Beyond T2 with three-electron density matrices: hydrazine (H₂NNH₂) with its H1–N1–N2–H3 dihedral at 90°, (6e, 6o)

The model geometry is C2, with these bond lengths in Å: N1–N2 1.40; N1–H1, N2–H3 1.02; N1–H2, N2–H4 1.01. Angles: H1–N1–N2 114°, H2–N1–N2 110°. Dihedrals: H1–N1–N2–H3 −32°, H2–N1–N2–H3 91°. From there the two halves turn rigidly about N1–N2, until the dihedral H1–N1–N2–H3 is 90°. H is the Coulomb Hamiltonian of 6 electrons in the 6 natural orbitals of a ¹A CASSCF/cc-pVDZ solution, with 6 inner orbitals (3 a, 3 b) kept full. This finite model is defined by its integrals in double precision, and its lower bounds say nothing about the continuum.

Orbitals (C2 labels; main atomic weights):
1 (a): σ(N1–H2, N2–H4); N 2p 57%, H2/H4 1s 30%
2 (b): σ(N1–H2, N2–H4); N 2p 49%, H2/H4 1s 40%
3 (a): σ(N1–N2); N 2p 88%
4 (b): σ*(N1–N2); N 2p 61%, N 2s 30%
5 (a): σ*(N1–H2, N2–H4); H2/H4 1s 57%, N 2p 24%
6 (b): σ*(N1–H2, N2–H4); H2/H4 1s 51%, N 2p 43%

The determinant Φ with occupations |222000⟩ lies at −111.1739 hartree. E is H's lowest singlet eigenvalue, in millihartree (mEh) from there, and −E will be called the correlation energy. How much of the gap that the two-electron conditions leave do the four three-electron conditions close, and which of them matter?

Energy bounds are rounded outwards (lower ones down, upper ones up). The gaps and percentages that follow come from the printed numbers.

⟨H⟩ is linear in the one- and two-electron density matrices (the moments), so its minimum under conditions that every state obeys is a lower bound, here certified in interval arithmetic. The minimizing moments are called the optimum. With annihilators a, occupations n = a†a and their total N, ⟨B†B⟩ ≥ 0 for any linear combination B of monomials aa (D), a†a† (Q) or a†a (G). For aaa (T1) or a†aa (T2), the three-electron terms cancel in ⟨B†B + BB†⟩ ≥ 0. The moments are spin-invariant, and obey the sum rules ⟨X(N − 6)⟩ = ⟨XS_z⟩ = 0 for X = 1 or a†a.

Full CI (92 ¹A functions) gives a state Ψ with the leading weights |222000⟩ 0.968, |220200⟩ 0.0067, |112011⟩ 0.0059, |202020⟩ 0.0021, |202002⟩ 0.0019, |112110⟩ 0.0018. Ψ proves E ≤ −67.7931 and is numerically exact, so a lower bound's gap to that is its own slack. With two-electron moments alone:
conditions | E ≥ | gap | gap over −E | seconds
DQG | −70.85 | 3.0569 | 4.5% | 0.1
DQG+T1 | −68.308 | 0.5149 | 0.76% | 0.2
DQG+T1+T2 | −67.8795 | 0.0864 | 0.13% | 0.9

T1 and T2 each ask only that a sum of two squares be positive. With three-electron moments as further unknowns, each square can be held positive alone: ⟨B†B⟩ ≥ 0 for B of type aaa (D3) and a†a†a† (Q3), which add up to T1, and a†aa (E3) and a†a†a (F3), which add up to T2. The sum rules, now also with X = a†a†aa, tie the 20 electron triples to the 15 pairs. The unknowns grow from 201 to 1,571, and the new conditions are matrices of these sizes, by spatial symmetry.
operators | a | b
D3, Q3, spin 1/2 | 35 | 35
D3, Q3, spin 3/2 | 10 | 10
E3, F3, spin 1/2 | 108 | 108
E3, F3, spin 3/2 | 45 | 45

Each line below adds some of them to DQG+T1+T2. An eigenvalue is the least value of a condition's mean square over B with coefficients of norm 1, and the last column has those below −10⁻⁵ of the conditions left out, at the optimum found. That optimum is uncertified. Its three-electron moments do not enter ⟨H⟩ and need not be unique, so one violated inequality can sometimes be mended at no cost, even where the whole condition cannot.
added | E ≥ | gap over −E | share of the DQG+T1+T2 gap closed | seconds | eigenvalues
D3 and Q3 | −67.8793 | 0.13% | 0.2% | 9.2 | E3 −0.00061, F3 −0.00063
E3 | −67.7954 | 0.0034% | 97% | 5.7 | Q3 −0.00007, F3 −0.00008
F3 | −67.7952 | 0.0031% | 98% | 6.8 | D3 −0.00009, E3 −0.00012
E3 and F3 | −67.7937 | 0.00089% | 99.3% | 8.3 | –
all four | −67.7936 | 0.00074% | 99.4% | 9.8 | –

With D3 and Q3, the optimum violates F3, for example on orbitals 1, 2 [σ(N1–H2, N2–H4)] and 5 [σ*(N1–H2, N2–H4)]. Take B₁ = a†₁↑a†₅↑a₂↓ and B₂ = a†₁↑a†₂↑a₅↓.
rounded mean of | Ψ | optimum
B₁†B₁ = (1−n₁↑)n₂↓(1−n₅↑) = n₂↓ − n₁↑n₂↓ − n₂↓n₅↑ + n₁↑n₂↓n₅↑ | 0.003177 | 0.003200
B₂†B₂ = (1−n₁↑)(1−n₂↑)n₅↓ | 0.000080 | 0.000049
B₁†B₂ = −(1−n₁↑)a†₂↑a†₂↓a₅↓a₅↑ | 0.000437 | 0.000452
In the last column the cross term's size exceeds the Cauchy–Schwarz limit √(0.003200×0.000049) = 0.000396. For B = B₁ − 6B₂, ⟨B†B⟩ = 0.003200 + 36×0.000049 − 12×0.000452 = −0.000460, against 0.000813 in Ψ. T2 lets this pass, because the optimum's ⟨BB†⟩ is about 35, which makes up for it. Imposing this 2×2 block alone gains next to nothing.

The optima can be compared with Ψ. In this selection, n with no arrow counts both spins, and S is an orbital's spin.
rounded mean of | Ψ | all four | DQG+T1+T2 | DQG
n₁ | 1.982 | 1.982 | 1.982 | 1.980
n₂ | 1.979 | 1.979 | 1.979 | 1.978
n₃ | 1.975 | 1.975 | 1.975 | 1.974
n₄ | 0.025 | 0.025 | 0.025 | 0.025
n₅ | 0.020 | 0.020 | 0.020 | 0.021
n₆ | 0.019 | 0.019 | 0.019 | 0.021
a†₄↑a†₄↓a₃↓a₃↑ | −0.082 | −0.082 | −0.082 | −0.083
a†₅↑a†₅↓a₂↓a₂↑ | −0.046 | −0.046 | −0.046 | −0.046
a†₆↑a†₆↓a₂↓a₂↑ | −0.043 | −0.043 | −0.043 | −0.045
S₁·S₂ | −0.006 | −0.006 | −0.006 | −0.006
S₅·S₆ | −0.006 | −0.006 | −0.006 | −0.006

So −67.7936 ≤ E ≤ −67.7931. The three-electron conditions close the gap to 0.0005 mEh, for 11 times the run time.